Stretching zero-point energy of (Z)-1-iodopropene

Consider the 8 bonds of (Z)-1-iodopropene (SMILES C/C=C\I), leaving out all other motion: 1 is C–I (2.122 Å, a = 1.48 Å⁻¹); 2 is C–C (1.335 Å, a = 1.85 Å⁻¹); 3 is C–C (1.496 Å, a = 1.76 Å⁻¹); 4 is C–H (1.091 Å, a = 1.93 Å⁻¹); 5 is C–H (1.100 Å, a = 1.94 Å⁻¹); 6 is C–H (1.099 Å, a = 1.92 Å⁻¹); 7 and 8 are C–H (1.104 Å, a = 1.95 Å⁻¹). With Δrᵢ a bond's extension and aᵢ its Morse parameter, let xᵢ = aᵢΔrᵢ ∈ ℝ, pᵢ = −i∂/∂xᵢ and yᵢ = 1 − exp(−xᵢ). Wilson's kinetic matrix and B3LYP/def2-SVP force constants, rounded and without couplings under 0.4%, give symmetric matrices g and f. In cm⁻¹, H = p·gp + y·fy, with

p·gp = 3.37p₁² + 9.62p₂² + 8.7p₃² + 67.5p₄² + 68.2p₅² + 66.8p₆² + 68.9(p₇² + p₈²) − 4.5p₁p₂ − 3(p₁p₄ + p₇p₈) − 5.8p₂p₃ − 5.4p₂p₄ − 4.2(p₂p₅ + p₃p₅) − 3.6p₃p₆ − 3.4(p₃p₇ + p₃p₈) − 3.3(p₆p₇ + p₆p₈),
y·fy = 27200y₁² + 72100y₂² + 40200y₃² + 38400y₄² + 35900y₅² + 36800y₆² + 34400(y₇² + y₈²) + 7000y₁y₂ + 390y₁y₄ − 410y₁y₅ + 4600y₂y₃ + 1300y₂y₅ − 610y₂y₆ + 1200y₃y₅ + 890y₃y₆ + 1600(y₃y₇ + y₃y₈) + 510y₇y₈.

Bound its lowest eigenvalue E. All claims are about this model, not about experiment.

Bounds, including any figure marked "at least", are rounded outwards (lower ones down, upper ones up); within lower bounds, ε and d·η/2 are rounded up, and the bonds' energies down. The percentages below come from the printed numbers.

Uncoupled, each bond would be a Morse oscillator with energy √(gᵢᵢfᵢᵢ) − gᵢᵢ/4, in all 301.918 + 830.423 + 589.213 + 1593.094 + 1547.680 + 1551.178 + 2·1522.307 = 9458.120. Since |2gᵢⱼpᵢpⱼ| ≤ ε(gᵢᵢpᵢ² + gⱼⱼpⱼ²) for ε = |gᵢⱼ|/√(gᵢᵢgⱼⱼ), and likewise for f, paying for the cross terms leaves the shares (0.504, 0.099, 0.381, 0.794, 0.831, 0.875, 0.883, 0.883) of the gᵢᵢ and (0.906, 0.858, 0.885, 0.993, 0.964, 0.982, 0.97, 0.97) of the fᵢᵢ. So E ≥ 204.16 + 242.48 + 342.57 + 1416.16 + 1386.31 + 1438.74 + 2·1409.59 = 7849.6, and with one quantum in bond 1 the next level is at least 8255.38.

Completing a square with any vector field F(x) gives p·gp ≥ div F − F·g⁻¹F. Take F = N(y − η) for a matrix N with diagonal d, so that div F = Σdᵢ(1 − yᵢ), and put η = f⁻¹d/2. What remains is a quadratic form, and

E ≥ tr N − d·η/2 whenever f − Nᵀg⁻¹N ⪰ 0.

For N = diag(153.3, 460.1, 345.8, 1473.2, 1448.3, 1478.6, 1467.8, 1467.8) that matrix has the pivots 18500, 40300, 22800, 3390, 2680, 3120, 1770, 4.39, and E ≥ 8294.9 − 75.84. The choice N = √(gf) makes the matrix vanish. Its trace is half the sum of the harmonic frequencies 537.3, 1075.8, 1695.4, 3027.8, 3100.8, 3131.2, 3162.8, 3227.0, which before their rounding is at least 9479.11. It has d = (280.19, 811.55, 571.11, 1608.52, 1563.11, 1567.17, 1538.74, 1538.74) and η = (0.00450, 0.00513, 0.00537, 0.0209, 0.0216, 0.0213, 0.0221, 0.0221), whose unrounded values give d·η/2 ≤ 88.61.

From above, take the product of exp(−bᵢ(1 − mᵢ)xᵢ + bᵢyᵢ), with b = (89.84, 86.57, 67.98, 23.85, 22.94, 23.47, 22.34, 22.34) and means ⟨y⟩ = m = (0.0049, 0.00525, 0.00562, 0.0209, 0.0216, 0.0213, 0.0221, 0.0221). Its energy is 4684.79 (kinetic) + 4685.76 (variances) + 89.02 (m·fm). Ritz's method multiplies it by polynomials in y. Each distance below is to the best opposite bound, 9390.50 or 9390.71, relative to the anharmonic correction 88.61.

method | bound | distance | time
N diagonal | ≥ 8219.06 | 1320% | 40 ms
N on bonds that meet (32 entries) | ≥ 9357.0 | 38% | 80 ms
N full (64 entries) | ≥ 9390.50 | 0.24% | 30 ms
degree 0 (1 function) | ≤ 9459.6 | 78% | 60 ms
degree 2 (45 functions) | ≤ 9394.9 | 5.0% | 70 ms
degree 4 (495 functions) | ≤ 9390.97 | 0.53% | 100 ms
degree 6 (3003 functions) | ≤ 9390.71 | 0.24% | 300 ms

Temple's inequality cannot start, since 8255.38 is 1140 below the trial energy. So 9390.50 ≤ E ≤ 9390.71 for (Z)-1-iodopropene, and the uncoupled value is too high by at least 67.

Forcing some entries of N to zero, and maximizing its trace again, shows what the 5 kinds of pair with the largest |NᵢⱼNⱼᵢ| are worth; the loss is the fall in the lower bound. Couplings are relative to the geometric mean of the diagonal, and the correlation of the y's is the Ritz state's.

pairs | bonds | in g | in f | correlation | loss
(2,3) | C–C, C–C | −0.317 | 0.043 | −0.185 | 190
(1,2) | C–I, C–C | −0.395 | 0.079 | −0.225 | 180
(2,4) | C–C, C–H | −0.106 | 0 | −0.051 | 99
(2,5) | C–C, C–H | −0.082 | 0.013 | −0.046 | 58
(3,5) | C–C, C–H | −0.086 | 0.016 | −0.048 | 62

For other masses, recalculate the full N, and the Ritz value at degree 6 with b and m adapted to the new g. A deuteron on bond 4 makes g₄₄ = 36.37 and 8965.54 ≤ E ≤ 8965.76. A deuteron on bond 5 makes g₅₅ = 36.75 and 8978.56 ≤ E ≤ 8978.78. A deuteron on bond 6 makes g₆₆ = 35.99 and 8979.81 ≤ E ≤ 8980.02. A deuteron on bond 7 makes g₇₇ = 37.12 and 8987.55 ≤ E ≤ 8987.76. In this model deuterium therefore prefers bond 4 (C–H), by at least 12 cm⁻¹.

Gaps and ratios use the printed bounds unless stated. Intermediate decimals and uncertified values are each rounded from full precision. The final lower bound is that of the full N, kept to eight decimals.